Lower bounds from smaller clusters, for a biexciton with hole masses 3 and 1 and electron masses 1.5 and 1 in a plane

Four point charges move in a continuous plane, with H = Σ pᵢ²/2mᵢ + Σᵢ<ⱼ qᵢqⱼ/rᵢⱼ and ħ = 1. Particles 1 to 4 have charges +1, −1, +1, −1 and masses 3, 1.5, 1, 1. E is the bottom of the spectrum, at zero total momentum. Labels such as 12 name groups of particles. Bound E by splitting H.

Bounds are rounded outwards (lower ones down, upper ones up), with each ν in the sums over pairs rounded down. Gaps, and percentages of them, come from the printed numbers.

If H is split into pieces, E is at least the sum of their ground energies. An attraction −g/r with kinetic energy νk²/2, where the momentum k is conjugate to the separation, has the ground energy −2g²/ν. An isolated pair has ν = 1/mᵢ + 1/mⱼ:
attracting pairs | g | ν | energy alone
12 | 1 | 1 | −2
14 | 1 | 4/3 | −1.5
23 | 1 | 5/3 | −1.2
34 | 1 | 2 | −1

Drop the repulsions (13, 24) and divide each particle's kinetic energy equally among its attractions. Rounded down, the pairs get ν₁₂ = 0.5; ν₁₄ = 2/3; ν₂₃ = 5/6; ν₃₄ = 1, so E ≥ −2[1/0.5 + 1/(2/3) + 1/(5/6) + 1/1] = −11.400. Better, particle 1 gives 0.65 to 12 and 0.35 to 14; 2 gives 0.8 to 12 and 0.2 to 23; 3 gives 0.62 to 23 and 0.38 to 34; 4 gives 0.63 to 14 and 0.37 to 34. Then ν₁₂ = ν₃₄ = 0.75; ν₁₄ = 0.7466; ν₂₃ = 0.7533, and E ≥ −2[2 × 1/0.75 + 1/0.7466 + 1/0.7533] ≥ −10.668.

At zero total momentum p₁ can be eliminated, and any combination Σcₙpₙ with cⱼ − cᵢ = 1 (and c₁ = 0) is conjugate to the separation of i and j. A semidefinite program picks
k₁₂ = p₂ + 0.49p₃ + 0.279p₄, ν₁₂ = 0.852
k₁₄ = 0.195p₂ + 0.385p₃ + p₄, ν₁₄ = 1.018
k₂₃ = −0.29p₂ + 0.71p₃ + 0.154p₄, ν₂₃ = 1.131
k₃₄ = −0.102p₂ − 0.576p₃ + 0.424p₄, ν₃₄ = 1.226
To three decimals, Σνk² is 0.999p₂² + 1.332p₃² + 1.332p₄² + 0.666p₂·p₃ + 0.665p₂·p₄ + 0.665p₃·p₄, and twice the kinetic energy is p₂² + 1.333p₃² + 1.333p₄² + 0.667p₂·p₃ + 0.667p₂·p₄ + 0.667p₃·p₄. Unrounded, the latter minus the former is positive semidefinite. So E ≥ −2[1/0.852 + 1/1.018 + 1/1.131 + 1/1.226] ≥ −7.712.

A triple can also keep part of a repulsion. Each takes a positive part of the kinetic form, which fixes its three ν (rounded here, with their shares of the isolated values; the rest of each is spent in triples that lack that pair). Its energy is at least inf (hφ)/φ for its Hamiltonian h and any φ > 0 (Barta). Here log φ is a polynomial of 255 terms in compactified distances, and Bernstein expansions verify the infimum. With optimized shares:
124: potential −0.55/r₁₂ − 0.69/r₁₄ + 0.73/r₂₄, with ν₁₂ = 0.5117 (51%), ν₁₄ = 0.7693 (58%), ν₂₄ = 0.3595 (22%). Its pair 14 alone would have −1.238, and the triple is above −1.2875.
123: potential −0.45/r₁₂ − 0.74/r₂₃ + 0.63/r₁₃, with ν₁₂ = 0.4683 (47%), ν₂₃ = 1.0421 (63%), ν₁₃ = 0.2641 (20%). Its pair 23 alone would have −1.051, and the triple is above −1.1137.
234: potential −0.26/r₂₃ − 0.39/r₃₄ + 0.27/r₂₄, with ν₂₃ = 0.4495 (27%), ν₃₄ = 0.6968 (35%), ν₂₄ = 0.0879 (5.3%). Its pair 34 alone would have −0.4366, and the triple is above −0.5505, by a smaller φ of 71 terms.
134: potential −0.31/r₁₄ − 0.61/r₃₄ + 0.37/r₁₃, with ν₁₄ = 0.4850 (36%), ν₃₄ = 1.0609 (53%), ν₁₃ = 0.1897 (14%). Its pair 34 alone would have −0.7015, and the triple is above −0.8222, by a smaller φ of 71 terms.
So E ≥ −1.2875 − 1.1137 − 0.5505 − 0.8222 ≥ −3.774.

From above, 200 correlated Gaussians give E ≤ −3.156, in ball arithmetic. Relative to that energy:
pieces | E ≥ | gap | seconds
pairs, equal shares | −11.400 | 261% | –
pairs, tuned shares | −10.668 | 238% | –
pairs, mixed momenta | −7.712 | 144% | 0.04
triples | −3.774 | 20% | 340
Thus −3.774 ≤ E ≤ −3.156, from the row for triples. Triples close 86% of the gap that pairs leave.

The rest is uncertified. The triples' own trial energies add up to −3.610, so up to about 27% of their gap comes from bounding them, and the rest from the splitting. With the repulsions dropped, the best triples would give about −7.41. In the Gaussian state the repulsion is 1.14 (13) and 1.17 (24), or 51% of the pairs' gap of 4.556. Each triple's mean in that state exceeds its bound. The last column is the loss, relative to |E|, of the best splitting without that triple and its copies.
triple | mean | excess, over all copies | loss without it
124 | −1.1408 | 0.1467 | 18%
123 | −0.9723 | 0.1414 | 16%
234 | −0.4026 | 0.1479 | 5.3%
134 | −0.6405 | 0.1817 | 7.6%

The relaxations' optimal ⟨1/r⟩, beside the Gaussian state's:
pairs | coupling | pairs' optimum | triples' optimum | Gaussians
12 | −1 | 4.69 | 3.1 | 3.35
13 | +1 | dropped | 1.1 | 1.14
14 | −1 | 3.93 | 2.2 | 1.87
23 | −1 | 3.54 | 2.0 | 1.60
24 | +1 | dropped | 0.98 | 1.17
34 | −1 | 3.26 | 1.9 | 1.81